Free energy of the Ising antiferromagnet in a field on the diamond lattice with two types of bond

The infinite diamond lattice has sites A and B in each cell (x,y,z). With a bare letter meaning cell 0, the bonds of type 1 are the translates of A–B and A–B(−1,0,0); those of type 2 are the translates of A–B(0,−1,0) and A–B(0,0,−1). Each site has a spin + or −, and δᵢⱼ is 1 for equal spins and 0 otherwise, while uᵢ is 1 for + and 0 for −. The Boltzmann weight has a factor (1/5)^δᵢⱼ for each bond of type 1, (5/6)^δᵢⱼ for each bond of type 2 and (4/3)^uᵢ for each site. Up to a shift of the energy's zero, that is H = −ΣJσᵢσⱼ − hΣσᵢ with βJ₁ = −0.805, βJ₂ = −0.091 and βh = 0.144. Z sums these weights on a box of N sites with free boundaries. Bound p = lim (ln Z)/N, which is −βf per site.

Bounds are rounded outwards (lower ones down, upper ones up), and the gaps between them come from the printed numbers.

Give the states +, − independent probabilities (30/31, 1/31) on A; (1/21, 20/21) on B. By Gibbs–Bogoliubov, p is at least any state's entropy plus its mean log weight, here 0.1670 + 0.0768 ln(1/5) + 0.0768 ln(5/6) + 0.5077 ln(4/3), so p ≥ 0.1754.

Order the sites by z, then y, then x, then letter, and write the weight as a product of one factor W per site, which depends on that site and on a few earlier ones, its shield. Summing over the last site turns its W into a number R(shield), and so on backwards, so each site multiplies Z by between min R and max R. Moving a positive factor from some sites in one W to their translates in another leaves p unchanged, and can make R more even. Each site is numbered 0, and its shield 1, 2, … is the first k of its list, but always includes those before the semicolon, with which it interacts.
A: B(−1,0,0), B(0,−1,0), B(0,0,−1); B(1,−1,0), B(1,0,−1), B(0,1,−1), B(2,−1,0), B(2,0,−1), B(1,1,−1), B(−1,1,−1), B(3,−1,0)
B: A; B(1,−1,0), B(1,0,−1), B(0,1,−1), B(2,−1,0), B(2,0,−1), B(−1,0,0), B(1,1,−1), B(−1,1,−1), B(3,−1,0), B(3,0,−1)

With nothing moved, only the sites that interact with site 0 matter.
A: W = (1/5)^δ₀₁ · (5/6)^(δ₀₂ + δ₀₃) · (4/3)^u₀, so R(+++) = 5/27 + 1 = 32/27, R(++−) = R(+−+) = 2/9 + 5/6 = 19/18, R(+−−) = 4/15 + 25/36 = 173/180, R(−++) = 25/27 + 1/5 = 152/135, R(−+−) = R(−−+) = 10/9 + 1/6 = 23/18, R(−−−) = 4/3 + 5/36 = 53/36.
B: W = (1/5)^δ₀₁ · (4/3)^u₀, so R(+) = 4/15 + 1 = 19/15, R(−) = 4/3 + 1/5 = 23/15.
Hence 173/180 × 19/15 ≤ e^(2p) ≤ 53/36 × 23/15, and 0.098 ≤ p ≤ 0.408.

At k = 1, move factors from 1 of A to 0 of B and 1 of B to 0 of A.
A: W = (1/5)^δ₀₁ · (5/6)^(δ₀₂ + δ₀₃) · (4/3)^u₀ · (11/10)^u₁ · (7/8)^u₀, so R(+++) = 0.178 + 1.100 = 1.278, R(++−) = R(+−+) = 0.214 + 0.917 = 1.131, R(+−−) = 0.257 + 0.764 = 1.021, R(−++) = 0.810 + 0.200 = 1.010, R(−+−) = R(−−+) = 0.972 + 0.167 = 1.139, R(−−−) = 1.167 + 0.139 = 1.306.
B: W = (1/5)^δ₀₁ · (4/3)^u₀ · (10/11)^u₀ · (8/7)^u₁, so R(+) = 64/231 + 8/7 = 328/231, R(−) = 40/33 + 1/5 = 233/165.
Hence, rounding outwards, 1.010 × 233/165 ≤ e^(2p) ≤ 1.306 × 328/231, and 0.177 ≤ p ≤ 0.309.

At k = 3, move factors from 1,2 of A to 0,2 of B; 1,3 of A to 0,3 of B; 1 of A to 0 of B; 1 of B to 0 of A and 2 of B to 0 of B.
A: W = (1/5)^δ₀₁ · (5/6)^(δ₀₂ + δ₀₃) · (4/3)^u₀ · (8/9)^(δ₁₂ + δ₁₃) · (10/9)^u₁ · (7/8)^u₀, so R(+++) = 0.142 + 0.878 = 1.020, R(++−) = R(+−+) = 0.192 + 0.823 = 1.015, R(+−−) = 0.259 + 0.772 = 1.031, R(−++) = 0.810 + 0.200 = 1.010, R(−+−) = R(−−+) = 0.864 + 0.148 = 1.012, R(−−−) = 0.922 + 0.110 = 1.032.
B: W = (1/5)^δ₀₁ · (4/3)^u₀ · (9/8)^(δ₀₂ + δ₀₃) · (9/10)^u₀ · (8/7)^u₁ · (59/58)^(u₀ − u₂), so R(+++) = 0.3471 + 1.1235 ≈ 1.471, R(++−) = 1.572, R(+−+) = 1.600, R(+−−) = 0.279 + 1.446 = 1.725, R(−++) = 1.715, R(−+−) = 1.571, R(−−+) = 1.598, R(−−−) = 1.474.
Hence, rounding outwards, 1.010 × 1.470 ≤ e^(2p) ≤ 1.032 × 1.726, and 0.197 ≤ p ≤ 0.289.

Next, arbitrary moved factors are optimized for each side separately, the lower one by a local search. The upper bound is then the Markov entropy decomposition, which replaces the entropy per site by that of a site given its shield. Gaps are relative to Δ = p + 0.0589, the gain over uniformly random states, which is 0.303 at the midpoint of the best bounds.
k | shield states | p ≥ | p ≤ | gap/Δ | time
1 | 10 | 0.222 | 0.302 | 26% | 0.1 s
2 | 12 | 0.223 | 0.291 | 22% | 0.1 s
3 | 16 | 0.225 | 0.283 | 19% | 0.1 s
4 | 32 | 0.227 | 0.273 | 15% | 0.1 s
5 | 64 | 0.229 | 0.266 | 12% | 0.1 s
7 | 256 | 0.232 | 0.258 | 8.6% | 0.2 s
9 | 1,024 | 0.235 | 0.254 | 6.3% | 1 s
11 | 4,096 | 0.238 | 0.251 | 4.3% | 15 s

The Bethe approximation, 0.2411, is not excluded by the bounds. At k = 7, the upper bound is 0.408 with nothing moved, 0.302 with one-site factors, 0.259 with pairs and 0.258 with triples, as with all factors.

The local distribution that attains the k = 11 upper bound has, uncertified, ⟨δᵢⱼ⟩ = 0.148 on type 1, ⟨δᵢⱼ⟩ = 0.365 on type 2 and ⟨uᵢ⟩ = 0.512, against 0.077, 0.077 and 0.508 in the product state. With the weight (4/3)^(uᵢ) changed to w^(uᵢ), the bounds on p are these.
w | product state ≥ | k = 7 ≥ | k = 7 ≤
11/10 | 0.078 | 0.134 | 0.160
6/5 | 0.122 | 0.178 | 0.204
5/4 | 0.142 | 0.199 | 0.225
4/3 | 0.175 | 0.232 | 0.258
3/2 | 0.235 | 0.293 | 0.318
5/3 | 0.289 | 0.348 | 0.373
5/2 | 0.500 | 0.566 | 0.588